Classical Heisenberg spins on the honeycomb lattice, with J₁, J₂, J₄ and J₆

The infinite honeycomb lattice consists of the integer points (x, y) with x − y not divisible by 3, with metric R² = x² + xy + y². Each site has a classical unit vector S in three dimensions, and H = Σ J Sᵢ·Sⱼ, counting each pair once, with couplings labelled by symmetry class.

class | R² | example | pairs per site
1 | 1 | (1,0) to (0,1) | 3/2
2 | 3 | (2,0) to (0,1) | 3
4 | 7 | (−2,0) to (0,1) | 3
6 | 12 | (−2,0) to (0,2) | 3

Bound the ground-state energy per site, E₀, for (J₁, J₂, J₄, J₆) = (−5, −2, 3, −4), (−5, −4, 2, 4), (−12, 9, 3, 2) and (5, 2, 1, 1).

Decimal bounds are rounded outwards (lower ones down, upper ones up). Gaps come from the printed bounds.

The Luttinger–Tisza method relaxes |S| = 1 on every site to ⟨|S|²⟩ = 1 on average. The energy is then a quadratic form in Fourier modes, so E₀ ≥ min λ(k), where λ is the lowest eigenvalue of Λ = ½ Σ J e^(ik·r), summed over the separations r from one sublattice to another. Here k·r = ux + vy, and the sublattices are those of (0,1) and (1,0). The nonzero upper entries are
Λ₁₁ = Λ₂₂ = J₂(cos(2u−v) + cos(u+v) + cos(u−2v)) + J₆(cos(4u−2v) + cos(2u+2v) + cos(2u−4v))
Λ₁₂ = (1/2)J₁(e^(i(u−v)) + e^(iv) + e^(−iu)) + (1/2)J₄(e^(i(3u−2v)) + e^(i(2u−3v)) + e^(i(u+2v)) + e^(i(−u+3v)) + e^(i(−2u−v)) + e^(i(−3u+v)))

Symmetric points of the zone, with some exact eigenvalues, are:
k₁ = (0°, 0°): (6J₂ + 6J₆ − 3J₁ − 6J₄)/2, (3J₁ + 6J₂ + 6J₄ + 6J₆)/2
k₂ = (120°, 0°): (−3J₂ − 3J₆)/2 (×2)
k₃ = (120°, 60°): (6J₆ − J₁ − 2J₂ − 2J₄)/2, (J₁ − 2J₂ + 2J₄ + 6J₆)/2

For (−5, −2, 3, −4), in terms of each class's mean C = ⟨Sᵢ·Sⱼ⟩, the energy per site is E = −(15/2)C₁ − 6C₂ + 9C₄ − 12C₆ ≥ −69/2. A squared sum of the spins a, b, c, … of a cluster is never negative, and averaging it over the cluster's symmetry images constrains these means. Brackets give the classes of its pairs. Elaborate squares can do better than simple ones, but are listed only where they match the best bound from λ.
On the triangle a (0,−2), b (1,0), c (2,0) [bc in class 1; ab in 4; ac in 6], ⟨|2a + b − c|²⟩ = 6 − 2C₁ + 4C₄ − 4C₆, so L₁ = 3 − C₁ + 2C₄ − 2C₆ ≥ 0.
On the 4-site cluster a (0,−1), b (2,0), c (0,1), d (2,1) [bd in 1; bc in 2; ac, cd in a further class 3, with R² = 4; ab in 4; ad in 6], ⟨|a + b − c − d|²⟩ = 4 − 2C₁ − 2C₂ + 2C₄ − 2C₆, so L₂ = 2 − C₁ − C₂ + C₄ − C₆ ≥ 0. So E + 39/2 = (3/2)L₁ + 6L₂ + 3(1 − C₆) ≥ 0.
In floating point, λ = −39/2, 9, −21/2 at the symmetric points. The least found is −39/2, at k₁.
Collinear spins at azimuth k·r + φ on the site at r (one φ for each sublattice), with k = (0°, 0°), φ = (0°, 180°), all at polar angle 90° (as whenever none is given), have C = (−1, 1, −1, 1) and E = −39/2. So E₀ = −39/2. Relative to the size of the upper bound, the gaps were 77% (bonds) and 0 (squares). The lower bound used only ⟨|S|²⟩ = 1, so it holds for every mode. The uniform mode has eigenvalue −33/2, so at magnetization M, E ≥ −39/2 + 3M², and a field h ≥ 6, which adds −hM, saturates the spins.

For (−5, −4, 2, 4), E = −(15/2)C₁ − 12C₂ + 6C₄ + 12C₆ ≥ −75/2.
On a (0,−2), b (1,0), c (2,0), d (−2,2) [bc in 1; ab, bd in 4; ac, ad, cd in 6], L₃ = ⟨|a − b + 2c + d|²⟩ = 7 − 4C₁ − 4C₄ + 10C₆ ≥ 0.
On (0,−1), (1,0), (2,1) [ab, bc in 2; ac in 6], L₄ = ⟨|a − b + c|²⟩ = 3 − 4C₂ + 2C₆ ≥ 0.
On (0,−1), (1,0), (2,0) [bc in 1; ab in 2; ac in 4], L₅ = ⟨|a − b + c|²⟩ = 3 − 2C₁ − 2C₂ + 2C₄ ≥ 0.
On (2,−2), (−2,0), (0,2) [all pairs in class 6], ⟨|a + b + c|²⟩ = 3 + 6C₆, so L₆ = 1 + 2C₆ ≥ 0. So E + 153/8 = (3/16)L₃ + (21/16)L₄ + (27/8)L₅ + (15/4)L₆ ≥ 0.
Here λ = −3/2, 0, 31/2 at the symmetric points. The least found is −16.1082, at k = (50.6°, 0°). A grid of N steps along each reciprocal period misses at most B(2π/N)²/8, where B sums bounds on Λ's second derivatives in those phases. With B = 102, the grids N = 8, 64, 8192 (refined only where needed, in interval arithmetic) have the least λ = −15.6924, −16.1082, −16.1082, and so prove E₀ ≥ −23.6, −16.24, −16.1083.
Coplanar spins with k = (50.6°, 0°), φ = (0°, 0°) have C = (0.75649, 0.35841, −0.14694, −0.43767) and E ≤ −16.1082. So −16.1083 ≤ E₀ ≤ −16.1082. The gaps were 133% (bonds), 19% (squares) and 0.00062% (Luttinger–Tisza, all from the grid and rounding).

For (−12, 9, 3, 2), E = −18C₁ + 27C₂ + 9C₄ + 6C₆ ≥ −60.
On the centred triangle a (1,−1), b (1,0), c (2,0), d (0,1) [ab, bc, bd in 1; ac, ad, cd in 2], ⟨|a − b + c + d|²⟩ = 4 − 6C₁ + 6C₂, so L₇ = 2 − 3C₁ + 3C₂ ≥ 0.
On a (2,−2), b (1,−1), c (−2,0), d (−1,0), e (0,1), f (0,2) [ab, cd, ef in 1; bd, be, de in 2; ad, ae, bc, bf, ce, df in 4; ac, af, cf in 6], ⟨|a + b + c + d + e + f|²⟩ = 6 + 6C₁ + 6C₂ + 12C₄ + 6C₆, so L₈ = 1 + C₁ + C₂ + 2C₄ + C₆ ≥ 0.
On the centred triangle a (3,−2), b (−1,0), c (1,0), d (1,2) [ac, bc, cd in 3; ab, ad, bd in 6], ⟨|a + b + c + d|²⟩ = 4 + 6C₆ + 6C₃, so 2 + 3C₆ + 3C₃ ≥ 0. On the regular hexagon a (1,0), b (2,0), c (0,1), d (2,1), e (0,2), f (1,2) [ab, ac, bd, ce, df, ef in 1; ad, ae, bc, bf, cf, de in 2; af, be, cd in 3], ⟨|a − b − c + d + e − f|²⟩ = 6 − 12C₁ + 12C₂ − 6C₃, so 1 − 2C₁ + 2C₂ − C₃ ≥ 0. Adding these two with weights 1 and 3 cancels C₃ and leaves L₉ = 5 − 6C₁ + 6C₂ + 3C₆ ≥ 0. So E + 20 = (13/2)L₇ + (9/2)L₈ + (1/2)L₉ ≥ 0.
Here λ = 24, −33/2, −6 at the symmetric points. The least found is −20, at k = (90°, 0°).
Coplanar spins with k = (90°, 0°), φ = (0°, 0°) have C = (1/3, −1/3, −1/3, −1/3) and E = −20. So E₀ = −20. The gaps were 200% (bonds) and 0 (squares).

For (5, 2, 1, 1), E = (15/2)C₁ + 6C₂ + 3C₄ + 3C₆ ≥ −39/2.
On the sites of L₇, ⟨|a + b + c + d|²⟩ = 4 + 6C₁ + 6C₂, so L₁₀ = 2 + 3C₁ + 3C₂ ≥ 0.
On a (0,−1), b (1,−1), c (1,0), d (2,0), e (2,1) [ab, bc, cd, de in 1; ac, bd, ce in 2; ad, be in 4; ae in 6], L₁₁ = ⟨|a + b + c + d + e|²⟩ = 5 + 8C₁ + 6C₂ + 4C₄ + 2C₆ ≥ 0. So E + 11/2 = (3/4)L₆ + (1/2)L₁₀ + (3/4)L₁₁ ≥ 0.
Here λ = −3/2, −9/2, −5/2 at the symmetric points. The least found is −4.8833, at k = (107.7°, −12.3°). With B = 110/3, the grids N = 8, 64, 8192 have the least λ = −4.8640, −4.8810, −4.88327, and so prove E₀ ≥ −7.7, −4.926, −4.8833.
Coplanar spins with k = (107.7°, −12.3°), φ = (0°, −120°) have C = (−0.11534, −0.48004, 0.01085, −0.39017) and E ≤ −4.8832. So −4.8833 ≤ E₀ ≤ −4.8832. The gaps were 299% (bonds), 13% (squares) and 0.0020% (Luttinger–Tisza, all from the grid and rounding).